Relaxation rate of the Fredrickson–Andersen chain with a softened constraint

In equilibrium the sites of an infinite chain independently hold 0 or 1, with probabilities 1/4 and 3/4. Site i is redrawn at rate 1 if at least one of the sets {i − 1} and {i + 1} holds only 1's, and at rate 1/100 otherwise. Bound the generator's gap Δ.

All bounds are rounded outwards (lower ones down, upper ones up). The percentage width comes from the printed bounds, as does the percentage after “at least”, which is rounded down.

Minus the generator is H = Σhᵢ, where hᵢ = g(1 − average over site i), and the rate g depends on the context, which is written with a dot for that site. Comparison with independent sites gives Δ ≥ 1/100.

On 2 free sites (in parentheses) between fixed ones, the nonzero blocks of H are
0(00,01,10,11)0: [[6,−3,−3,0], [−1,301,0,−300], [−1,0,301,−300], [0,−100,−100,200]]/400, characteristic polynomial x(400x − 301)(400x² − 507x + 8), eigenvalues 0, 0.0160, 301/400, 1.25
0(00,01,10,11)1 (and 1 more with this spectrum): [[303,−300,−3,0], [−100,400,0,−300], [−1,0,301,−300], [0,−100,−100,200]]/400, characteristic polynomial x(x − 1)(400x² − 804x + 305), eigenvalues 0, 0.507, 1, 1.50
1(00,01,10,11)1: [[6,−3,−3,0], [−1,4,0,−3], [−1,0,4,−3], [0,−1,−1,2]]/4, eigenvalues 0, 1 (×2), 2

On 3 free sites, the slowest blocks of H are
0(000,001,010,011,100,101,110,111)0: [[9,−3,−3,0,−3,0,0,0], [−1,304,0,−300,0,−3,0,0], [−1,0,601,−300,0,0,−300,0], [0,−100,−100,500,0,0,0,−300], [−1,0,0,0,304,−3,−300,0], [0,−1,0,0,−1,302,0,−300], [0,0,−100,0,−100,0,500,−300], [0,0,0,−100,0,−100,−100,300]]/400, eigenvalues 0, 0.0228, 0.507, 0.548, 0.956, …
0(000,001,010,011,100,101,110,111)1 (and 1 more with this spectrum): [[306,−300,−3,0,−3,0,0,0], [−100,403,0,−300,0,−3,0,0], [−1,0,601,−300,0,0,−300,0], [0,−100,−100,500,0,0,0,−300], [−1,0,0,0,601,−300,−300,0], [0,−1,0,0,−100,401,0,−300], [0,0,−100,0,−100,0,500,−300], [0,0,0,−100,0,−100,−100,300]]/400, eigenvalues 0, 0.375, 0.817, 1, 1.18, …

A short certificate, checked exactly, is M = 0.5{h₁,h₂} + 0.5{h₂,h₃} + {h₁,h₃} + ΣᵢΣ_P aᵢ(P) g(P) Pᵢ ≥ 0, where h = Σg(P) P, with one projector P for each context:
context | g | a₁, a₂, a₃ | g − Σa
0·0 | 1/100 | −0.2, 0.4, −0.22 | 0.03
0·1 | 1 | 0.4, 0.4, 0.17 | 0.03
1·0 | 1 | 0.2, 0.4, 0.37 | 0.03
1·1 | 1 | 0.2, 0.7, 0.07 | 0.03
The anticommutators have total weight 1 at each distance up to 2, as in H², and farther terms commute and have products ≥ 0. So the translates of M add up to at most H² − 0.03H, and Δ ≥ 0.03.

Upper bounds. A test function Σₓe^(ikx)uₓ gives Δ ≤ f/S, its Dirichlet form over its variance, per site. Below, [w] is 1 where the string w occurs and 0 elsewhere. For u = [00000] at k = 0, f sums probability × rate × |change|² over one direction of each move that contributes: 0000(1→0)0000 3/262144 × 1/400 × 25; 0000(1→0)0001 9/262144 × 1/400 × 16; 0000(1→0)001 9/65536 × 1/400 × 9; 0000(1→0)01 9/16384 × 1/400 × 4; 0000(1→0)1 9/4096 × 1/4 × 1; 1000(1→0)0000 9/262144 × 1/400 × 16; 1000(1→0)0001 27/262144 × 1/400 × 9; 1000(1→0)001 27/65536 × 1/400 × 4; 1000(1→0)01 27/16384 × 1/400 × 1; 100(1→0)0000 9/65536 × 1/400 × 9; 100(1→0)0001 27/65536 × 1/400 × 4; 100(1→0)001 27/16384 × 1/400 × 1; 10(1→0)0000 9/16384 × 1/400 × 4; 10(1→0)0001 27/16384 × 1/400 × 1; 1(1→0)0000 9/4096 × 1/4 × 1. S is the Fourier sum of the covariances at all distances, and both come from unrounded values. The best few distinct bounds from each length of string, with k the best multiple of π/2 or π/3 for each u:
u | mean | covariance at distance 0, 1, … | k | S | f | Δ ≤
[0] | 1/4 | 3/16 | 0 | 3/16 | 0.176 | 0.939
[00] | 1/16 | 15/256, 3/256 | 0 | 21/256 | 453/6400 | 151/175
[11] | 9/16 | 63/256, 27/256 | 0 | 117/256 | 63/128 | 14/13
[000] | 1/64 | 63/4096, 15/4096, 3/4096 | 0 | 99/4096 | 3663/204800 | 37/50
[101] | 9/64 | 495/4096, −81/4096, 27/4096 | π | 711/4096 | 0.1585 | 0.914
[0000] | 1/256 | 255/65536, 63/65536, 15/65536, 3/65536 | 0 | 417/65536 | 0.00452 | 0.711
[00000] | 1/1024 | 0.000976, 0.000243, 0.0000601, 0.0000143, … | 0 | 0.001616 | 0.001142 | 0.707
[000000] | 1/4096 | 0.000244, 0.0000610, 0.0000152, 3.76×10⁻⁶, … | 0 | 0.0004061 | 0.0002886 | 0.711
Optimizing u on 2, 3, 7, 9 sites (2, 4, 64, 256 parameters, 0.5 s) gives Δ ≤ 0.831, 0.637, 0.466, 0.447 at k = 0.

Lower bounds. Let εₘ be the least nonzero level of m consecutive terms with the worst fixed boundary. Terms more than 1 apart commute, so their products are ≥ 0, and ‖h‖ ≤ 1. Squaring the block and adding its translates, as Knabe did, then gives Δ ≥ (mεₘ − 1)/(m − 1), which no length below makes positive. More flexibly, a semidefinite program makes Σᵢⱼhᵢhⱼ/(m − |i − j|) − γΣhᵢ/m + Y⊗1 − 1⊗Y ≥ 0 on the block, where Y acts on the excited states of m − 1 terms, within each class of strings that they connect. Over all translates Y cancels and only distant products are missing, so H² ≥ γH and Δ ≥ γ.
m | largest matrix | εₘ ≥ | that boundary | unknowns in Y | γ | seconds
2 | 4 | 0.0159 | 0…0 | 4 | 0.0208 | 0.02
3 | 8 | 0.0227 | 0…0 | 24 | 0.0368 | 0.03
4 | 16 | 0.0300 | 0…0 | 112 | 0.0521 | 0.05
5 | 32 | 0.0373 | 0…0 | 480 | 0.0672 | 0.1
6 | 64 | 0.0448 | 0…0 | 1984 | 0.0822 | 2
7 | 128 | 0.0522 | 0…0 | 8064 | 0.0972 | 72
8 | 256 | 0.0597 | 0…0 | – | not run | 0.1

What mattered at m = 6. Each version of that inequality is limited by a worst block state (uncertified), whose products at distance 0, 1, … add up to about the best γ, in units of its energy.
version | % of its energy in the leading contexts | products by distance | γ
Y = 0 | 0·0: 97.0, 0·1: 1.5, 1·0: 1.5, the rest: <0.1 | 0.0397, −0.0193, 0.0156, 0.0148, 0.0144, 0.0139 | 0.0791
no products beyond distance 1 | 0·0: 99, the rest: 1 | 0.0175, 0.0036 | 0.0210
full | 0·0: 100, the rest: <1 | 0.0128, 0.0088, 0.0155, 0.0152, 0.0150, 0.0150 | 0.0822

So 0.0972 ≤ Δ ≤ 0.447, a width of 78% of the upper bound. The level ε₈ ≤ 0.0598, with 12, 13, 13, 13, 13, 13, 13, 12% (100% in all before rounding) of its energy on successive terms, lies at least 38% below Δ: the ends put it inside the bulk gap.